Local-energy lower bounds in the S sector of (p, μ⁺, K⁻)

Particle 1 is a proton of mass 8.88, 2 is an antimuon of mass 1, and 3 is a kaon of mass 4.672, idealized as nonrelativistic point charges in continuous space. With ħ, e and the antimuon's mass set to 1,
H = p₁²/17.76 + p₂²/2 + p₃²/9.344 − 1/r₁ − 1/r₂ + 1/r₁₂,
where r₁ and r₂ are measured from particle 3 and p₃ = −p₁ − p₂.
The S sector has L = 0 and even parity. Its continuum starts at E∞ = −1.53067296…, the 1s energy of (p, K⁻), whose reduced mass is about 3.061. Bound the bottom E₁ of its spectrum from below without knowing any higher level, with gaps relative to |E∞|.

Bounds are rounded outwards (lower ones down, upper ones up). Gaps come from the printed numbers, as does the final percentage, which is rounded up.

Barta's inequality. Take φ = exp(−S), which needn't be normalizable. Writing ψ = φf gives ⟨H⟩ = ∫ |φ|² Σᵢ|∇ᵢf|²/(2mᵢ) + ⟨Hφ/φ⟩, so E₁ is at least the infimum of the local energy Hφ/φ = V + Σᵢ(ΔᵢS − |∇ᵢS|²)/(2mᵢ). The poles of the potential V cancel if S's slope in each distance is exactly that pair's reduced mass times its attraction, here 3.0613459 × 1, (584/709) × 1 and −(222/247) × 1. That gives S₀ ≈ 3.06135r₁ + 0.823695r₂ − 0.898785r₁₂ and, with θᵢ the angle at particle i,
Hφ/φ ≈ −2.392 + 0.310 cos θ₁ + 0.740 cos θ₂ − 0.540 cos θ₃.
This is least on a straight line, since a stationary triangle would need all three cosines' coefficients to share a strict sign. With particle 1, 2 or 3 in the middle it is −2.502, −3.362 or −0.802, so E₁ ≥ −3.37. Dropping the repulsion and p₃² gives −4.94, which is worse. From above, 140 Hylleraas terms reach only −1.5306476, so the bound is E₁ ≤ E∞ ≤ −1.5306729.

Cubic corrections. Take S = S₀ + P/(ℓ² + r₁² + r₂²) with ℓ = 1, where the cubic P leaves those slopes unchanged wherever two particles meet. Hφ/φ is concave in P, so the best P solves a convex problem. Its terms were dropped one at a time, always the one least missed on a sample of triangles. The table admits them in the reverse order, and gives the best bound so far:
term added | E₁ ≥ | gap/|E∞|
r₁₂² | −3.37 | 1.2
r₂(r₁² − r₁₂²) | −3.37 | 1.2
r₁³ | −3.06 | 1.0
r₂³ | −2.476 | 0.62
r₁(r₂² − r₁₂²) | −2.356 | 0.54
[r₁r₂(r₁ + r₂ − r₁₂) + r₁₂(r₁² + r₂²)/2] | −2.332 | 0.52
r₁₂³ | −1.983 | 0.30
r₁₂(r₁² − r₂²) | −1.872 | 0.22
r₁² | −1.834 | 0.20
r₂² | −1.824 | 0.19
With all the terms, ℓ = 0.3 gives −1.952, ℓ = 0.6 gives −1.866, ℓ = 3 gives −1.888 and ℓ = 8 gives −2.387.

Certificates. Clearing denominators turns Hφ/φ − E into a polynomial of degree 11, and its Bernstein coefficients are checked to be nonnegative on boxes of size and shape that cover all triangles, however large. With P's coefficients rounded, which can cost a little,
P = 0.52r₁₂² − 0.97r₁³ − 0.48r₂³ − 0.48r₂(r₁² − r₁₂²) proves E₁ ≥ −2.49;
P = 0.462r₁₂² − 1.27r₁³ − 1.09r₂³ − 0.832r₁₂³ − 1.2r₁(r₂² − r₁₂²) − 1.39r₂(r₁² − r₁₂²) + 1.46[r₁r₂(r₁ + r₂ − r₁₂) + r₁₂(r₁² + r₂²)/2] proves E₁ ≥ −1.983;
P = 0.804r₁² + 0.49r₁₂² − 1.22r₁³ − 1.03r₂³ − 0.738r₁₂³ − 1.27r₁(r₂² − r₁₂²) − 1.08r₂(r₁² − r₁₂²) − 0.504r₁₂(r₁² − r₂²) + 1.25[r₁r₂(r₁ + r₂ − r₁₂) + r₁₂(r₁² + r₂²)/2] proves E₁ ≥ −1.851. On a few triangles, the local energy of S₀ compares as follows with that for the last P, whose three parts use the unrounded slopes:
r₁, r₂, r₁₂ | Hφ/φ for S₀ | S's three slopes | V | terms linear in S | quadratic term | Hφ/φ
0.3, 0.6, 0.6 | −1.80 | 3.15, 0.549, −0.0587 | −3.33 | 4.33 | −1.86 | −0.86
0.3, 0.6, 0.9 | −0.80 | 3.30, 0.880, −0.117 | −3.89 | 5.20 | −1.48 | −0.17
0.3, 1.5, 1.2 | −2.50 | 2.97, −0.0527, 0.532 | −3.17 | 3.57 | −1.36 | −0.96
0.3, 1.5, 1.8 | −0.80 | 3.19, 0.358, 0.234 | −3.44 | 3.70 | −1.69 | −1.43
0.6, 0.3, 0.3 | −3.36 | 2.83, 0.689, −0.439 | −1.67 | 2.46 | −2.28 | −1.49
0.9, 1.2, 1.5 | −1.61 | 2.51, 0.331, 0.387 | −1.28 | 1.00 | −1.35 | −1.63
1.2, 1.5, 0.3 | −2.50 | 2.79, 0.0197, −0.377 | 1.8333 | 0.0398 | −1.4766 | 0.3965
1.5, 0.6, 1.2 | −2.69 | 1.85, 0.846, 0.117 | −1.50 | 1.98 | −1.21 | −0.73

What holds the cubic bound down at ℓ = 1. The dual optimum (uncertified) is a distribution over the triangles where Hφ/φ is least. Each row merges nearby triangles and shows the heaviest:
weight | r₁, r₂, r₁₂
53% | 0.68, 1.57, 1.95
19% | infinitely large, as 1.00 : 1.00 : ≈ 0 (flat)
17% | ≈ 0, 1.40, 1.40 (flat)
6% | 0.340, 0.340, ≈ 0 (flat)
4% | infinitely large, as 1.00 : ≈ 0 : 1.00 (flat)
1% | 0.741, ≈ 0, 0.741 (flat)
< 1% | all others

Higher degrees. Take S = S₀ + P/(ℓ² + r₁² + r₂²)ⁿ, with P of degree 2n + 1 and ℓ from a coarse scan:
n | coefficients | ℓ | E₁ ≥ | gap/|E∞| | seconds
1 | 10 | 1 | −1.824 | 0.19 | 2
2 | 40 | 1 | −1.530973 | 2.0e-4 | 20
3 | 98 | 0.9 | −1.5306884 | 1.0e-5 | 50
At n = 3 the search stopped at its tolerance, 1e-5 of the energy.
So −1.5306884 ≤ E₁ ≤ −1.5306729. That doesn't decide whether the μ⁺ binds, but any binding is under 0.0011% of |E∞|.